CO¹³⁺ at a bond length of 1, lowest δ state: a lower bound from the local energy, built term by term

An electron moves around two fixed nuclei on the z axis: A, of charge 8, at z = −0.5, and B, of charge 6, at z = 0.5. Its distances are a from A and b from B. E is the lowest level with angular momentum 2 about the z axis. In atomic units, without the constant Coulomb energy between A and B,
  H = −∇²/2 + V, with V = −8/a − 6/b.
A large variational calculation gives E ≈ −8.30483 (computed), and the continuum for this symmetry starts at 0. The task is to prove a lower bound without a basis set.

Use the prolate spheroidal coordinates λ = a + b and μ = a − b, and let p = λ² − μ², so that λ ≥ 1, −1 ≤ μ ≤ 1 and V = 4μ/p − 28λ/p. The lowest state is unique and has no nodes beyond those that its symmetry forces, so it is χ times a function of λ and μ, where χ = (x + iy)². As ∇²χ = 0, ∇²(χf) = χΔf, where Δf = ∇²f + 2∇χ·∇f/χ. Then
  |∇λ|² = 4(λ² − 1)/p, |∇μ|² = 4(1 − μ²)/p, ∇λ·∇μ = 0, Δλ = 24λ/p, Δμ = −24μ/p.

The local energy of φ = χ exp(−S) is
  W = Hφ/φ = V + ΔS/2 − |∇S|²/2.
For any state ψ of this form, integration by parts gives ⟨ψ|H − W|ψ⟩ = ∫|∇ψ − ψ∇φ/φ|²/2 ≥ 0, so E ≥ inf W (Barta's inequality). Here S must be finite inside the region. It may have cusps, but no kink across a surface, which would add a delta function to W. W is concave in the coefficients of S, so optimizing them is a convex problem with one constraint for each configuration, and only a few constraints are active. Adding a multiple of f to S changes W at the rate Δf/2 − ∇S·∇f. It can raise the best bound by at most its coefficient times the sum of these rates, weighted by the active constraints' Lagrange multipliers. Limits are for ε → 0⁺. Where W diverges, the constraint is that its leading coefficient is not negative, and the rates are those of that coefficient. The rates use the printed coefficients. Multipliers and optimized values are only computed. The multipliers add up to 1, apart from those where W diverges, and negligible ones are left out. “Proved” means that W ≥ the bound, with its denominators cleared, was verified rigorously for all configurations by Bernstein subdivision. Proved bounds are rounded down, and the gaps and their percentages come from the bounds and E as printed.

Start with S = αλ + βμ, for which
  W = −2α²(λ² − 1)/p − 2β²(1 − μ²)/p + 4(3α − 7)λ/p + 4(1 − 3β)μ/p.
With β = 0.33 and α = 2.34, E ≥ −11 is proved, which leaves a gap of 2.7 to the computed E.
At the optimum, the active constraints are:
  (1) λ = 3, μ = 1 (on the axis, 1.0 from B): W = −2α² + 9α/2 − 3β/2 − 10, multiplier 1
  (2) λ = 1, μ = ε − 1 (at A): εW → 6α + 6β − 16, multiplier 0.53
  (3) λ = 1 + ε, μ = 1 (at B): εW → 6α − 6β − 12, multiplier 0.28
Constraint (1) lies on μ = 1, where
  W = −2α² + 4(1 − 3β)/(λ² − 1) + 4(3α − 7)λ/(λ² − 1).

Each new term comes from a scan of simple ones, with constants sized from the variational wave function. Every candidate in turn is added, with all the coefficients roughly optimized, and one is picked by how much of the gap it closes, with a penalty for a long Δf. The other candidates shown are sampled afterwards, favouring those that gain, but leaving out any that beat it or nearly tie. Pairs of the candidates shown are tried too, though some may be skipped. A pair is kept only if it looks clearly better than those tried that include the term picked and have no tiny coefficient. The search also tries dropping a term that it added earlier, or changing any constant in it. These tries are reported only when they are adopted.

Round 1. About 20 candidates are tried for a term γf, including these:
  f = μ⁴/λ², Δf = 24(2μ²/λ² − μ⁴/λ⁴ − 7μ⁴/λ²)/p.
  f = ln(λ² + μ²), Δf = 8(2 + 5λ² + 5μ²)/(λ² + μ²)².
  f = ln(λ), Δf = 4(1/λ² + 5)/p.
  f = λ/(5 + λ), Δf = (24λ/(5 + λ) + 8(1 − 4λ²)/(5 + λ)² + 8(λ³ − λ)/(5 + λ)³)/p.
  f = μ⁴, Δf = 48(μ² − 3μ⁴)/p.
  f = μ²/λ, Δf = 8(1/λ − μ²/λ³ − 9μ²/λ)/p.
  f = μ²/(5 + λ), Δf = (8(1 − 7μ²)/(5 + λ) − 24λμ²/(5 + λ)² + 8μ²(λ² − 1)/(5 + λ)³)/p.
The rates are left out, because not all their weighted sums are reliable.
With all the coefficients optimized again:
  f | best γ | bound
  μ⁴/λ² | −1.3 | −8.94
  ln(λ² + μ²) | no gain (meaning under about 1% of what is left to gain)
  ln(λ) | no gain
  λ/(5 + λ) | no gain
  μ⁴ | −0.32 | −8.81
  μ²/λ | −0.72 | −8.75
  μ²/(5 + λ) | −2.3 | −8.45
Keep μ²/(5 + λ), so that S = αλ + βμ + γμ²/(5 + λ).
With γ = −2.3, β = 0.37 and α = 1.88, E ≥ −8.45 is proved, which leaves a gap of 0.15.
At the optimum, the active constraints are:
  (1) λ = 1.96, μ = −0.31 (0.83 from A): multiplier 0.82
  (2) λ = 2.7, μ = 1 (on the axis, 0.85 from B): multiplier 0.18

Round 2. About 18 candidates are tried for a term δf, including these:
  f = ln(λ² + μ²).
  f = ln(λ).
  f = μ⁴.
  f = μ²/(0.2 + μ²), Δf = (8(1 − 7μ²)/(0.2 + μ²) + 8(11μ⁴ − 5μ²)/(0.2 + μ²)² + 32(μ⁴ − μ⁶)/(0.2 + μ²)³)/p.
  f = μ⁴/λ².
  f = μ²/(1 + λ), Δf = (8(1 − 7μ²)/(1 + λ) − 24λμ²/(1 + λ)² + 8μ²(λ² − 1)/(1 + λ)³)/p.
  f = λμ, Δf = 0.
With all the coefficients optimized again:
  f | rates at (1), (2) | weighted sum | best δ | bound
  ln(λ² + μ²) | −0.011, −2.5 | −0.46 | −0.071 | −8.425
  ln(λ) | −0.11, −1.2 | −0.31 | −0.17 | −8.410
  μ⁴ | 0.50, −7.6 | −0.96 | −0.017 | −8.435
  μ²/(0.2 + μ²) | −1.3, −0.53 | −1.2 | −0.0047 | −8.443
  μ⁴/λ² | 0.136, −0.565 | 0.0098 | no gain
  μ²/(1 + λ) | 0.24, −0.77 | 0.058 | 0.67 | −8.418
  λμ | 0.69, −7.7 | −0.82 | −0.030 | −8.432
Keep ln(λ), so that S = αλ + βμ + γμ²/(5 + λ) + δ ln(λ).
With δ = −0.16, γ = −2.3, β = 0.34 and α = 1.95, E ≥ −8.412 is proved, which leaves a gap of 0.11.
At the optimum, the active constraints are:
  (1) λ = 1.76, μ = −0.32 (0.72 from A): multiplier 0.654
  (2) λ = 3.3, μ = 1 (on the axis, 1.2 from B): multiplier 0.34
  (3) λ = 1, μ = −0.2 (between A and B, 0.40 from A): multiplier 0.006
Constraint (3) lies on λ = 1, where
  W = 2γ/3 + 4(3α + 3δ − 7)/(1 − μ²) + 4(1 − 3β)μ/(1 − μ²) − 13γμ²/(3(1 − μ²)) − 2(β + γμ/3)².

Round 3. Try other constants in the term μ²/(5 + λ), written as μ²/(k + λ):
  k = 1: −8.533
  k = 2: −8.475
  k = 10: −8.377
  k = 30: −8.354
Keep k = 30, so that S = αλ + βμ + γμ²/(30 + λ) + δ ln(λ).
With δ = −0.2, γ = −10, β = 0.386 and α = 1.974, E ≥ −8.356 is proved, which leaves a gap of 0.051.
At the optimum, the active constraints are:
  (1) λ = 2.09, μ = −0.31 (0.89 from A): multiplier 0.78
  (2) λ = 2.77, μ = 1 (on the axis, 0.89 from B): multiplier 0.18
  (3) λ = 1, μ = −0.24 (between A and B, 0.38 from A): multiplier 0.04

Round 4. About 15 candidates are tried for a term ηf, including these:
  f = μ²/λ.
  f = ln(λ² + μ²).
  f = 1/λ², Δf = −24(1/λ⁴ + 1/λ²)/p.
  f = λμ.
  f = μ²/(5 + λ).
  f = ln(2 + μ), Δf = (4(μ² − 1)/(2 + μ)² − 24μ/(2 + μ))/p.
  f = μ⁴/λ².
With all the coefficients optimized again:
  f | rates at (1), (2), (3) | weighted sum | best η | bound
  μ²/λ | 0.33, −0.76, 2.8 | 0.23 | 0.020 | −8.350
  ln(λ² + μ²) | −0.60, −2.5, 27 | 0.16 | 0.022 | −8.352
  1/λ² | 0.51, 0.45, −25 | −0.52 | −0.019 | −8.346
  λμ | 0.81, −7.6, −2.2 | −0.82 | −0.0091 | −8.350
  μ²/(5 + λ) | 0.087, −0.41, 0.57 | 0.017 | 0.51 | −8.348
  ln(2 + μ) | 0.077, −0.60, −0.14 | −0.054 | −0.34 | −8.335
  μ⁴/λ² | 0.11, −0.48, 1.2 | 0.047 | no gain
Keep ln(2 + μ), so that S = αλ + βμ + γμ²/(30 + λ) + δ ln(λ) + η ln(2 + μ).
With η = −0.34, δ = −0.2, γ = −11.11, β = 0.559 and α = 1.9702, E ≥ −8.337 is proved, which leaves a gap of 0.032.
At the optimum, the active constraints are:
  (1) λ = 2.05, μ = −0.25 (0.90 from A): multiplier 0.7
  (2) λ = 2.57, μ = 0.83 (0.87 from B): multiplier 0.18
  (3) λ = 2.8, μ = −1 (on the axis, 0.90 from A): multiplier 0.08
  (4) λ = 1, μ = −0.13 (between A and B, 0.44 from A): multiplier 0.04
Constraint (3) lies on μ = −1, where
  W = −2δ/λ² − 24γ/((30 + λ)(λ² − 1)) − 12γλ/((30 + λ)²(λ² − 1)) + 4γ/(30 + λ)³ + 4(3β + 3δ + 3η − 1)/(λ² − 1) + 4(3α − 7)λ/(λ² − 1) − 2(δ/λ + α − γ/(30 + λ)²)².

Round 5. Try other constants in the term μ²/(30 + λ), written as μ²/(k + λ):
  k = 5: −8.408
  k = 10: −8.367
  k = 100: −8.330
  k = 200: −8.329
Keep k = 200, so that S = αλ + βμ + γμ²/(200 + λ) + δ ln(λ) + η ln(2 + μ).
With η = −0.38, δ = −0.21, γ = −70.8, β = 0.58 and α = 1.9772, E ≥ −8.33 is proved, which leaves a gap of 0.025.
At the optimum, the active constraints are:
  (1) λ = 2.2, μ = −0.27 (0.97 from A): multiplier 0.69
  (2) λ = 2.25, μ = 0.64 (0.81 from B): multiplier 0.21
  (3) λ = 2.3, μ = −1 (on the axis, 0.65 from A): multiplier 0.05
  (4) λ = 1, μ = −0.22 (between A and B, 0.39 from A): multiplier 0.05

Round 6. About 13 candidates are tried for a term ζf, including these:
  f = μ⁶, Δf = 24(5μ⁴ − 11μ⁶)/p.
  f = μ⁴/λ².
  f = 1/λ².
  f = μ²/(0.05 + μ²), Δf = (8(1 − 7μ²)/(0.05 + μ²) + 8(11μ⁴ − 5μ²)/(0.05 + μ²)² + 32(μ⁴ − μ⁶)/(0.05 + μ²)³)/p.
With all the coefficients optimized again:
  f | rates at (1), (2), (3), (4) | weighted sum | best ζ | bound
  μ⁶ | 0.060, 0.22, −17, 0.14 | −0.76 | −0.0066 | −8.3252
  μ⁴/λ² | 0.069, −0.0027, −1.5, 1.1 | 0.027 | no gain
  1/λ² | 0.51, 0.55, 0.61, −25 | −0.75 | −0.034 | −8.3134
  μ²/(0.05 + μ²) | −4.0, −0.81, −0.25, −22 | −4.0 | −0.00013 | −8.3284
Keep 1/λ², so that S = αλ + βμ + γμ²/(200 + λ) + δ ln(λ) + η ln(2 + μ) + ζ/λ².
With ζ = −0.034, η = −0.37, δ = −0.302, γ = −70.5, β = 0.575 and α = 2.014, E ≥ −8.3137 is proved, which leaves a gap of 0.0089.
At the optimum, the active constraints are:
  (1) λ = 2.29, μ = −0.27 (1.0 from A): multiplier 0.35
  (2) λ = 1.48, μ = −0.24 (0.62 from A): multiplier 0.28
  (3) λ = 2.64, μ = 0.67 (0.99 from B): multiplier 0.28
  (4) λ = 3, μ = −1 (on the axis, 1.0 from A): multiplier 0.09

Round 7. Try other constants in the term μ²/(200 + λ), written as μ²/(k + λ):
  k = 30: −8.3293
  k = 100: −8.3156
  k = 500: −8.3123
  k = 1000: −8.3120
Keep k = 1000, so that S = αλ + βμ + γμ²/(1000 + λ) + δ ln(λ) + η ln(2 + μ) + ζ/λ².
With ζ = −0.04, η = −0.37, δ = −0.314, γ = −348.3, β = 0.5746 and α = 2.0187, E ≥ −8.3122 is proved, which leaves a gap of 0.0074.
At the optimum, the active constraints are:
  (1) λ = 2.48, μ = −0.27 (1.1 from A): multiplier 0.33
  (2) λ = 1.5, μ = −0.26 (0.62 from A): multiplier 0.31
  (3) λ = 2.58, μ = 0.64 (0.97 from B): multiplier 0.29
  (4) λ = 2.7, μ = −1 (on the axis, 0.85 from A): multiplier 0.07

Round 8. About 12 candidates are tried for a term κf, including these:
  f = λμ.
  f = μ²/(0.05 + μ²).
  f = μ²/(5 + λ).
  f = μ⁶.
  f = μ²/(2 + λ), Δf = (8(1 − 7μ²)/(2 + λ) − 24λμ²/(2 + λ)² + 8μ²(λ² − 1)/(2 + λ)³)/p.
With all the coefficients optimized again:
  f | rates at (1), (2), (3), (4) | weighted sum | best κ | bound
  λμ | 0.91, −0.30, −4.4, 7.6 | −0.54 | −0.00022 | −8.3119
  μ²/(0.05 + μ²) | −3.1, −9.0, −0.60, −0.17 | −4.0 | −0.00017 | −8.3114
  μ²/(5 + λ) | 0.070, 0.22, −0.14, −0.45 | 0.019 | 0.017 | −8.3117
  μ⁶ | 0.047, 0.11, 0.16, −11 | −0.67 | −0.0065 | −8.3082
  μ²/(2 + λ) | 0.12, 0.39, −0.21, −0.66 | 0.053 | 0.0054 | −8.3117
Keep μ⁶, so that S = αλ + βμ + γμ²/(1000 + λ) + δ ln(λ) + η ln(2 + μ) + ζ/λ² + κμ⁶.
With κ = −0.0065, ζ = −0.037, η = −0.51, δ = −0.31, γ = −365.8, β = 0.6425 and α = 2.0164, E ≥ −8.3083 is proved, which leaves a gap of 0.0035.

So far, S = 2.0164λ + 0.6425μ − 365.8μ²/(1000 + λ) − 0.31 ln(λ) − 0.51 ln(2 + μ) − 0.037/λ² − 0.0065μ⁶
gives E ≥ −8.3083. The gap is 0.13% of the first one, and 0.042% of the binding energy. Optimized, all the terms give −8.3082, and leaving out one that was added earlier would give:
  without μ²/(1000 + λ): −8.463
  without ln(λ): −8.370
  without ln(2 + μ): −8.330
  without 1/λ²: −8.3246

The search went further. Those steps are left out, as each gained little or was not proved, but they did lead to a better bound. The best one proved is E ≥ −8.3081, which leaves a gap of 0.0033, and comes from
  S = 2.0178λ + 0.6475μ − 367.9μ²/(1000 + λ) − 0.314 ln(λ) − 0.52 ln(2 + μ) − 0.04/λ² − 0.007μ⁶ + 0.0014μ²/λ.